Frustrating spins 1 and 5/2 on an octahedron

Sites 1, 2, 3, 5 have spin s = 1; sites 4, 6 have spin s = 5/2. H = Σ J Sᵢ·Sⱼ over 12 bonds:
J = 2 on 1–4, 2–6
J = 1 on 1–3, 1–5, 2–3, 2–5
J = x on 1–2, 3–4, 3–6, 4–5, 4–6, 5–6
As x rises from 0, bound the first point x* at which the ground state's total spin changes.

Bounds are rounded outwards (lower ones down, upper ones up), and the intercepts and slopes of the states' lines are rounded up. Percentages come from the printed bounds.

Write H = A + xB. For x ≤ 0, Lieb–Mattis applies to the sublattices {1,2} and {3,4,5,6}, of spins 2×1 = 2 and 2×1 + 2×5/2 = 7, so S = 5. Let E be the lowest energy with S = 5, and F that of the other 9 sectors. Certified diagonalization (<0.1 s) gives, at x = 0:
S | multiplets | energy ≥ | slope ⟨B⟩ ≤
1 | 51 | −14.412 | −6.885
2 | 70 | −15.246 | −4.917
3 | 74 | −16.022 | 0.549
4 | 66 | −16.725 | 7.427
5 | 50 | −17.381 | 15.672
6 | 31 | −10.730 | 16.531
7 | 15 | −3.560 | 15.919
8 | 5 | 4.999 | 17.251
The 2 sectors left out have energy ≥ −14.001.

Split B into solvable pieces, with S(…) summing spins:
  0.5 S(3,5)·S(4,6) ≥ −0.5×2×(5 + 1) = −6
  0.25 S(3,4,6)² ≥ 0; likewise S(4,5,6)²
  S₁·S₂ ≥ −1×(1 + 1) = −2
Pairs in several pieces get their full J: 2×0.5 = 1 on 3–4, 4–6 (and pairs equivalent by symmetry). Subtract the squares' s(s+1) terms, 0.5×2 + 1×8.75 = 9.75. So B ≥ −6 − 2 − 9.75 = −17.75. By Weyl, F ≥ −16.725 − 17.75x while E's state at x = 0 gives E ≤ −17.38 + 15.672x, so x* ≥ 0.655/33.422 ≥ 0.0195.

E and F are concave, so they lie above their chords and below their states' lines ⟨A⟩ + x⟨B⟩. The spin holds while one of E's lines is under F's chords, and has changed once one of F's lines is under E's chords. A coarse scan first finds the spin changed at x = 0.5, so start there.
x = 0.5: E ≥ −10.562 with line −15.462 + 9.803x, and F ≥ −18.914 (S = 1) with line −13.968 − 9.889x.
  −17.38 + 15.672x minus F's chord is −0.655 at 0 and 9.37 at 0.5, so x* ≥ 0.5×0.655/10.025 ≥ 0.032.
  S = 4's line from x = 0, −16.724 + 7.427x, minus E's chord is 0.657 at 0 and −2.4485 at 0.5, so x* ≤ 0.5×0.657/3.1055 ≤ 0.106.
x = 0.05: E ≥ −16.602 with line −17.375 + 15.467x, and F ≥ −16.361 (S = 4) with line −16.716 + 7.13x.
  [0, 0.05] is safe: at worst, at 0.05, −16.601 < −16.361.
  −17.375 + 15.467x minus F's chord is −0.24065 at 0.05 and 9.2725 at 0.5, so x* ≥ 0.05 + 0.45×0.24065/9.51315 ≥ 0.061.
  −16.716 + 7.13x minus E's chord is 0.2425 at 0.05 and −2.589 at 0.5, so x* ≤ 0.05 + 0.45×0.2425/2.8315 ≤ 0.089.
x = 0.1: E ≥ −15.8345 with line −17.3563 + 15.2197x, and F ≥ −16.0123 (S = 4) with line −16.6912 + 6.7906x.
  −17.3563 + 15.2197x minus F's chord is −0.234315 at 0.05 and 0.17797 at 0.1, so x* ≥ 0.05 + 0.05×0.234315/0.412285 ≥ 0.07841.
  −16.6912 + 6.7906x minus E's chord is 0.25033 at 0.05 and −0.17764 at 0.1, so x* ≤ 0.05 + 0.05×0.25033/0.42797 ≤ 0.07925.
x = 0.079: E ≥ −16.1552 with line −17.3661 + 15.3292x, and F ≥ −16.1564 (S = 4) with line −16.7044 + 6.9381x.
  −17.3661 + 15.3292x minus F's chord is −0.23864 at 0.05 and 0.0013068 at 0.079, so x* ≥ 0.05 + 0.029×0.23864/0.2399468 ≥ 0.07884.
  −16.7044 + 6.9381x minus E's chord is 0.244505 at 0.05 and −0.0010901 at 0.079, so x* ≤ 0.05 + 0.029×0.244505/0.2455951 ≤ 0.07888.

So 0.07884 ≤ x* ≤ 0.07888. The width is 0.051% of the lower end, and Weyl's bound reached 25% of that end. To first order in x, S = 4 would cross at (−16.725 + 17.381)/(15.672 − 7.427) ≈ 0.0796. Classical spins start to cant near 0.0770. Further diagonalization finds a ground state with S = 4 at x = 0.0791; S = 1 at x = 0.5; S = 0 at x = 1, 1.5, 2, 3, 5 and 10.